Is there a bond in the 5gπ state of LiH³⁺?

An electron in ℝ³ has H = −½Δ − 3/r_A − 1/r_B in atomic units, with A and B fixed R apart. In ξ = (r_A+r_B)/R and η = (r_B−r_A)/R, the level that becomes 5g in the united atom, 5gπ, has axial angular momentum m = 1, no node in ξ and 3 nodes in η. With its energy E(R), does W = E + 3/R have a well, or dip under its limit at infinite R?

Bounds are rounded outwards (lower ones down, upper ones up), with the well's depth rounded down and distances after "good to" up. The percentage comes from the printed numbers.

2pπ, 3dπ, 4fπ and 5gπ never cross, so at large R they end at −9/8 (n = 2 on A), −1/2 (n = 3 on A), −9/32 (n = 4 on A) and −9/50 (n = 5 on A), 5gπ with parabolic numbers n₁ = 0, n₂ = 3. There W ≈ −9/50 + 2/R − 15/(2R²) − 125/(3R³) (uncertified), which repels at long range through the charges 1 and 2 of the fragments.

With E = −2p²/R², 2r_Ar_B(H−E) is the sum of X = −∂(ξ²−1)∂ + 1/(ξ²−1) + p²(ξ²−1) − 4Rξ on ξ > 1 and Y = −∂(1−η²)∂ + 1/(1−η²) + p²(1−η²) − 2Rη on |η| < 1. X's lowest eigenvalue α and Y's fourth β grow with p and cancel at the level, so 5gπ lies above a trial energy exactly when α + β > 0 there. On Laguerre and Legendre series, X and Y are diagonal plus a sum of squares. Dropping the squares beyond a cut gives exact floors under α and β, and zeroing the coefficients beyond it gives ceilings.
An uncertified scan of the curve suggests three distances, and their energies the trial value W = −0.127, where p² = 1.5R + 0.0635R²:
R = 15, p² ≈ 36.788: α ≥ −44.8 and β ≥ 44.9, so α + β ≥ 0.1.
R = 20, p² ≈ 55.400: α ≤ −60.1 and β ≤ 59.9, so α + β ≤ −0.2.
R = 25, p² ≈ 77.188: α ≥ −75.4 and β ≥ 75.5, so α + β ≥ 0.1.
So W is under −0.127 at 20 but above it at 15 and 25, and has a minimum between. Shorter cuts at N Laguerre and L Legendre terms show how many that takes:
N | L | W(15) ≥ | W(20) ≤ | W(25) ≥ | well? | time
2 | 5 | −0.4993 | −0.1023 | −1.1909 | undecided | 5 ms
2 | 7 | −0.1796 | −0.1259 | −0.5086 | undecided | 5 ms
2 | 9 | −0.1311 | −0.1277 | −0.2482 | undecided | 6 ms
2 | 11 | −0.1284 | −0.1281 | −0.1324 | undecided | 6 ms
3 | 13 | −0.1254 | −0.1284 | −0.1263 | yes | 7 ms

Closer triples narrow it. W(18) is at least 0.00028 under W(17) and 0.00015 under W(19). W(18) is at least 1.2×10⁻⁵ under W(17.8) and 4.4×10⁻⁶ under W(18.2). W(18.04) is at least 1.3×10⁻⁷ under W(18.02) and 3.3×10⁻⁸ under W(18.06). So a minimum lies within 0.02 of 18.04, where W ≤ −0.129.

Here are more enclosures along 5gπ. The kinetic energy T, and W's slope, which the virial theorem gives as −(W+T)/R from unrounded values, are uncertified.
R | E | W + 9/50 | T | slope
11 | [−0.3586, −0.3585] | [0.0941, 0.0943] | 0.299 | −0.019
14 | [−0.3353, −0.3352] | [0.0589, 0.0591] | 0.201 | −0.0057
18 | [−0.2957, −0.2956] | [0.0509, 0.0511] | 0.129 | −2×10⁻⁵
23 | [−0.2575, −0.2574] | [0.0529, 0.0531] | 0.117 | 0.00044
30.1 | [−0.2251, −0.2250] | [0.0545, 0.0547] | 0.125 | 4×10⁻⁶
45 | [−0.2065, −0.2064] | [0.0401, 0.0403] | 0.175 | −0.00078

To cover the gaps between these points, note that the product RE falls as R grows, with slope −T. So a floor under E at R keeps W ≥ −0.132 inwards as far as (RE + 3)/(−0.132):
E(30.1) ≥ −0.2251 gives RW ≥ −3.77551, good to 28.7.
E(28.7) ≥ −0.2301 gives RW ≥ −3.60387, good to 27.4.
E(27.4) ≥ −0.2352 gives RW ≥ −3.44448, good to 26.1.
E(26.1) ≥ −0.2409 gives RW ≥ −3.28749, good to 25.
E(25) ≥ −0.2463 gives RW ≥ −3.1575, good to 24.
E(24) ≥ −0.2516 gives RW ≥ −3.0384, good to 23.02.
E(23.02) ≥ −0.2573 gives RW ≥ −2.923046, good to 22.15.
E(22.15) ≥ −0.2629 gives RW ≥ −2.823235, good to 21.39.
E(21.39) ≥ −0.2681 gives RW ≥ −2.734659, good to 20.72.
E(20.72) ≥ −0.2729 gives RW ≥ −2.654488, good to 20.11.
In all, 27 steps reach 0, the shortest 0.39 long at R = 17.8. W ≥ −0.1296 takes 66 steps (0.4 s). W ≥ −0.1291 takes 167 steps (1.0 s).

So the least W for R ≤ 30.1 is in [−0.1291, −0.129], a gap of 2.8% of the depth 0.00360 that comes next. Leaving the well outwards costs at least 0.00360 hartree, as W(30.1) ≥ −0.1254. Its bottom is at least 0.050 above −9/50, so this well is only metastable.